Quantum Max Cut on a graph with 12 vertices and 23 edges, with weights

On 12 qubits, hᵢⱼ = (1 − SWAPᵢⱼ)/2 projects on a singlet. Bound the top eigenvalue λ of Σ w hᵢⱼ over the 23 edges:
w = 3 on 3–4, 6–7
w = 2 on 1–2, 3–8, 3–12, 4–5, 4–10, 5–6, 6–9, 7–8, 7–11, 9–12, 10–11
w = 1 on 1–4, 1–7, 2–3, 2–6, 5–11, 5–12, 8–9, 8–10, 9–10, 11–12

Bounds are rounded outwards (lower ones down, upper ones up). Percentages come from the printed bounds, and the share of λ that the matching achieves is rounded down.

Any state's score bounds λ from below. A maximum cut, {1,4,6,8,11,12} | {2,3,5,7,9,10}, misses 1–4, 2–3, 9–10, 11–12, and scores 34/2 as a product state. Singlets on the matching 1–2, 3–4, 5–6, 7–8, 9–12, 10–11 leave 1/4 on the other edges, and score 13 + 25/4 = 19.25.

From above, a star of d edges has Σh ≤ (d+1)/2, so the positive parts of 2⟨h⟩ − 1 form a fractional matching. Its dual, yᵢ + yⱼ ≥ w with y = 2 on {2,4,6,11} and 1 on {3,7,8,9,12} (0 elsewhere), gives λ ≤ (38 + 13)/2 = 25.5.

Squares of Hermitian operators are nonnegative, and expand by h² = h and {hᵢⱼ, hᵢₖ} = (hᵢⱼ + hᵢₖ − hⱼₖ)/2. Images are under the 4 symmetries generated by (1 2)(3 4)(5 8)(6 7)(9 11)(10 12) and (3 6)(4 7)(5 8)(9 12)(10 11).
  (3 − 2h₁,₂ − (h₁,₄ + h₁,₇))² = 9 − 6h₁,₂ − 3.5(h₁,₄ + h₁,₇) − (h₂,₄ + h₂,₇) − 0.5h₄,₇, weight 47, 2 images
  (8 − h₁,₄ − 4(h₃,₄ + h₄,₅) − 3h₄,₁₀)² = 64 − 9.5h₁,₄ − 32(h₃,₄ + h₄,₅) − 25.5h₄,₁₀ − 2(h₁,₃ + h₁,₅) − 1.5h₁,₁₀ − 8h₃,₅ − 6(h₃,₁₀ + h₅,₁₀), weight 14, 4 images
  (6 − 3(h₃,₈ + h₇,₈) − 2(h₈,₉ + h₈,₁₀))² = 36 − 16.5(h₃,₈ + h₇,₈) − 12(h₈,₉ + h₈,₁₀) − 4.5h₃,₇ − 3(h₃,₉ + h₃,₁₀ + h₇,₉ + h₇,₁₀) − 2h₉,₁₀, weight 9, 2 images
  (7 − 3h₃,₁₂ − 2h₅,₁₂ − 4h₉,₁₂ − h₁₁,₁₂)² = 49 − 22.5h₃,₁₂ − 16h₅,₁₂ − 28h₉,₁₂ − 8.5h₁₁,₁₂ − 3h₃,₅ − 6h₃,₉ − 1.5h₃,₁₁ − 4h₅,₉ − h₅,₁₁ − 2h₉,₁₁, weight 4, 4 images
  (7 − 3h₃,₁₂ − 2(h₅,₁₂ + h₁₁,₁₂) − 4h₉,₁₂)² = 49 − 21h₃,₁₂ − 15(h₅,₁₂ + h₁₁,₁₂) − 26h₉,₁₂ − 3(h₃,₅ + h₃,₁₁) − 6h₃,₉ − 4(h₅,₉ + h₉,₁₁) − 2h₅,₁₁, weight 7, 4 images
The weighted sum is ≥ 0, with constant 2×47×9 + 4×14×64 + 2×9×36 + 4×4×49 + 4×7×49 = 7234. Dropping non-edges, each coefficient of −h should reach 298w:
  1–2: 2×47×6 = 564, short by 32
  1–4, 1–7, 2–3, 2–6: 47×3.5 + 14×9.5 = 297.5, short by 0.5 each
  3–4, 6–7: 2×14×32 = 896
  3–8, 4–5, 5–6, 7–8: 14×32 + 9×16.5 = 596.5
  3–12, 4–10, 6–9, 7–11: 14×25.5 + 4×22.5 + 7×21 = 594, short by 2 each
  5–11, 5–12, 8–9, 8–10: 9×12 + 4×1 + 4×16 + 7×2 + 7×15 = 295, short by 3 each
  9–10, 11–12: 9×2 + 2×4×8.5 + 2×7×15 = 296, short by 2 each
  9–12, 10–11: 2×4×28 + 2×7×26 = 588, short by 8 each
Since h ≤ 1, λ ≤ (7234 + 74)/298 < 24.5235.

Diagonalization certifies 22.68523 ≤ λ ≤ 22.68524. Measured from the lower end, the stars are 12% off and these squares 8.1%. At level k of a hierarchy, a semidefinite program finds the best sum of squares of degree-k polynomials in Paulis or swaps:
  Pauli level 1 (21 moments): λ ≤ 32.4571, 43% off
  swap level 1 (421 moments, 0.2 s): λ ≤ 22.9892, 1.3% off
  Pauli level 2 (421 moments, 0.4 s): λ ≤ 22.8063, 0.53% off
  swap level 1 plus products of two edges (2760 moments, 16 s): λ ≤ 22.68524, <0.001% off

Uncertified ⟨h⟩ at swap level 1 (in brackets, the top eigenstate), for one edge of each symmetry class: 0.96 (0.98) on 1–2, 0.35 (0.32) on 1–4, 0.67 (0.70) on 3–4, 0.65 (0.63) on 3–8, 0.59 (0.58) on 3–12, 0.52 (0.54) on 5–11, 0.23 (0.16) on 9–10, 0.79 (0.79) on 9–12.

Total spin 6 scores 0. For each lower total spin S, the top eigenvalue, and its bound from swap level 1 with ⟨hS²⟩ = S(S+1)⟨h⟩ imposed:
  S = 5, irrep [11,1], dimension 12 − 1 = 11: x/2 ≈ 6.605, where x³ − 24x² + 171x − 376 = 0; bound 6.616
  S = 4, irrep [10,2], dimension 66 − 12 = 54: 12.537; bound 12.727
  S = 3, irrep [9,3], dimension 220 − 66 = 154: 16.493; bound 17.065
  S = 2, irrep [8,4], dimension 495 − 220 = 275: 19.160; bound 20.103
  S = 1, irrep [7,5], dimension 792 − 495 = 297: 21.336; bound 22.051
  S = 0, irrep [6,6], dimension 924 − 792 = 132: 22.685; bound 22.989
Only S = 0 has a bound reaching λ.

By the printed squares alone, the matching achieves 19.25/24.5235 ≥ 78.4% of λ.